Frustrating spins 1 on a polyhedron of 10 triangles and 2 quadrilaterals

All 9 sites have spin s = 1. H = Σ J Sᵢ·Sⱼ over 19 bonds:
J = 1 on 1–2, 1–3, 2–4, 2–7, 3–4, 3–9, 4–5, 4–6, 5–8, 5–9, 6–7, 6–8
J = x on 1–7, 1–9, 2–3, 5–6, 7–8, 7–9, 8–9
As x rises from 0, bound the first point x* at which the ground state's total spin changes.

Bounds are rounded outwards (lower ones down, upper ones up), and the intercepts and slopes of the states' lines are rounded up. Percentages come from the printed bounds.

Write H = A + xB. For x ≤ 0, Lieb–Mattis applies to the sublattices {1,4,7,8,9} and {2,3,5,6}, of spins 5×1 = 5 and 4×1 = 4, so S = 1. Let E be the lowest energy with S = 1, and F that of the other 9 sectors. Certified diagonalization (0.4 s) gives, at x = 0:
S | multiplets | energy ≥ | slope ⟨B⟩ ≤
0 | 232 | −13.845 | 2.126
1 | 603 | −15.423 | 6.202
2 | 750 | −14.183 | 6.304
3 | 672 | −12.338 | 6.442
4 | 468 | −9.900 | 6.592
The 5 sectors left out have energy ≥ −6.878.

Split B into solvable pieces, with S(…) summing spins:
  0.5 S(1,8)·S(7,9) ≥ −0.5×2×(2 + 1) = −3
  0.25 S(1,7,9)² ≥ 0; likewise S(7,8,9)²
  S₂·S₃ ≥ −1×(1 + 1) = −2; likewise S₅·S₆
Pairs in several pieces get their full J: 2×0.5 = 1 on 1–7, 7–9 (and pairs equivalent by symmetry). Subtract the squares' s(s+1) terms, 1.5×2 = 3. So B ≥ −3 − 2×2 − 3 = −10. By Weyl, F ≥ −14.183 − 10x while E's state at x = 0 gives E ≤ −15.422 + 6.202x, so x* ≥ 1.239/16.202 ≥ 0.0764.

E and F are concave, so they lie above their chords and below their states' lines ⟨A⟩ + x⟨B⟩. The spin holds while one of E's lines is under F's chords, and has changed once one of F's lines is under E's chords. A coarse scan first finds the spin changed at x = 0.5, so start there.
x = 0.5: E ≥ −12.797 with line −14.395 + 3.198x, and F ≥ −13.081 (S = 0) with line −13.371 + 0.583x.
  −15.422 + 6.202x minus F's chord is −1.239 at 0 and 0.76 at 0.5, so x* ≥ 0.5×1.239/1.999 ≥ 0.30.
  −13.371 + 0.583x minus E's chord is 2.052 at 0 and −0.2825 at 0.5, so x* ≤ 0.5×2.052/2.3345 ≤ 0.44.
x = 0.4: E ≥ −13.186 with line −14.975 + 4.476x, and F ≥ −13.165 (S = 0) with line −13.598 + 1.084x.
  [0, 0.4] is safe: at worst, at 0.4, −13.184 < −13.165.
  −14.975 + 4.476x minus F's chord is −0.0196 at 0.4 and 0.344 at 0.5, so x* ≥ 0.4 + 0.1×0.0196/0.3636 ≥ 0.4053.
  −13.598 + 1.084x minus E's chord is 0.0216 at 0.4 and −0.259 at 0.5, so x* ≤ 0.4 + 0.1×0.0216/0.2806 ≤ 0.4077.
x = 0.409: E ≥ −13.1456 with line −14.9388 + 4.3846x, and F ≥ −13.1553 (S = 0) with line −13.5822 + 1.044x.
  −14.9388 + 4.3846x minus F's chord is −0.01996 at 0.4 and 0.0098014 at 0.409, so x* ≥ 0.4 + 0.009×0.01996/0.0297614 ≥ 0.4060.
  −13.5822 + 1.044x minus E's chord is 0.0214 at 0.4 and −0.009604 at 0.409, so x* ≤ 0.4 + 0.009×0.0214/0.031004 ≤ 0.4063.

So 0.4060 ≤ x* ≤ 0.4063. The width is 0.074% of the lower end, and Weyl's bound reached 19% of that end. To first order in x, S = 0 would cross at (−13.845 + 15.423)/(6.202 − 2.126) ≈ 0.387. Classical spins start to cant near 0.293. Further diagonalization finds a ground state with S = 0 at x = 0.408, 0.5, 1, 1.5 and 2; S = 1 at x = 3, 5 and 10.